Three charged spinless bosons on a sphere around a monopole

Three charged spinless bosons move on a continuous sphere of radius R = 3 bohr, pierced evenly by five flux quanta (all Landau levels, no Zeeman term). In units of R and ħ²/mR², and with kinetic momenta π, H = Σ½πᵢ² + ΣV over three pairs, with V = 3/r along the chord r. E is the lowest level with L = 3/2.

Bounds are rounded outwards (lower ones down, upper ones up). Gaps come from the printed numbers.

Shells l = 5/2, 7/2, 9/2, 11/2, … have energies 1.25, 4.75, 9.25, 14.75, … This symmetry first occurs in the configuration (5/2)³, and has 1, 2, 2, 2, 1, 4, 1, … multiplets at kinetic energies 3.75, 7.25, 10.75, 11.75, 14.25, 15.25, 17.25, … So r ≤ 2 gives E ≥ 3.75 + 3 × 1.5 = 8.25.

In Legendre polynomials 1/r = ΣPₖ and r = 4/3 − (4/5)P₁ − (4/21)P₂ − (4/45)P₃ − (4/77)P₄ − … By exchange symmetry and angular momentum J, that state and the first of some other symmetries have these numbers of pairs.
pair | J | ⟨1/r⟩ = ⟨P₀⟩ + ⟨P₁⟩ + … | ⟨r⟩ | L = 3/2 | L = 5/2 | L = 7/2 | L = 9/2
(5/2)², symmetric | 1 | 1 − 31/49 + 23/98 − 11/294 − 1/294 + … = 130/231 | 1800/1001 | 3/5 | 66/35 | 9/7 | 0
(5/2)², symmetric | 3 | 1 − 11/49 − 29/196 + 79/1764 + 19/1764 + … = 1105/1617 | 1.5366 | 12/5 | 11/90 | 2/3 | 13/6
(5/2)², symmetric | 5 | 1 + 25/49 + 25/196 + 25/1764 + 1/1764 + … = 4199/2541 | 0.89959 | 0 | 125/126 | 22/21 | 5/6
For L = 3/2, first order is 3.75 + 3 × (0.3377 + 1.6401), so E ≤ 9.684. Bazley's V ≥ Π(ΠV⁻¹Π)⁻¹Π, with Π projecting on this configuration, puts 1/⟨r⟩ for ⟨1/r⟩, giving 3.75 + 3 × (0.3337 + 1.5619) ≈ 9.437, but the untouched levels start at 7.25, so only that much is proved.

Projecting V + c on all products under a kinetic cut leaves the others above cut − 3c. For example 1/(V + 12.5) ≈ 0.0659 − 0.00946P₁ − 0.00703P₂ − 0.00549P₃ − … Against Rayleigh–Ritz there, relative to the Coulomb shift 5.87:
cut | multiplets | c | lower | upper | gap | time
10.75 | 3 | 0.3 | 9.563 | 9.655 | 1.6% | 20 ms
15.25 | 8 | 1.8 | 9.612 | 9.628 | 0.27% | 40 ms
20.75 | 17 | 3.7 | 9.6194 | 9.6224 | 0.051% | 90 ms
31.75 | 40 | 7.3 | 9.62094 | 9.62166 | 0.012% | 0.49 s
47.25 | 81 | 12.5 | 9.62129 | 9.62150 | 0.0036% | 1.9 s
At the last cut c = 0 would give 9.62085. Altogether 9.62129 ≤ E ≤ 9.62150. In the trial state's main configurations, the projected (and trial) state has weight 0.989 (0.989) in (5/2)³, 0.007 (0.007) in (5/2)²(7/2) and 0.003 (0.003) in (5/2)(7/2)², and its pairs average P₁ ≈ −0.333 (−0.333), P₂ ≈ −0.071 (−0.071) and P₃ ≈ 0.047 (0.048).

The same method encloses those other symmetries' lowest levels.
symmetry | first in | first order | lowest level | against E
L = 5/2 | (5/2)³ | 3.75 + 3 × (1.0612 + 0.0835 + 1.6394) ≈ 12.102 | [10.698, 10.726] | 1.07650 to 1.10471 above
L = 7/2 | (5/2)³ | 3.75 + 3 × (0.7236 + 0.4556 + 1.7312) ≈ 12.481 | [11.025, 11.057] | 1.40350 to 1.43571 above
L = 9/2 | (5/2)³ | 3.75 + 3 × (1.4806 + 1.3771) ≈ 12.323 | [10.969, 10.990] | 1.34750 to 1.36871 above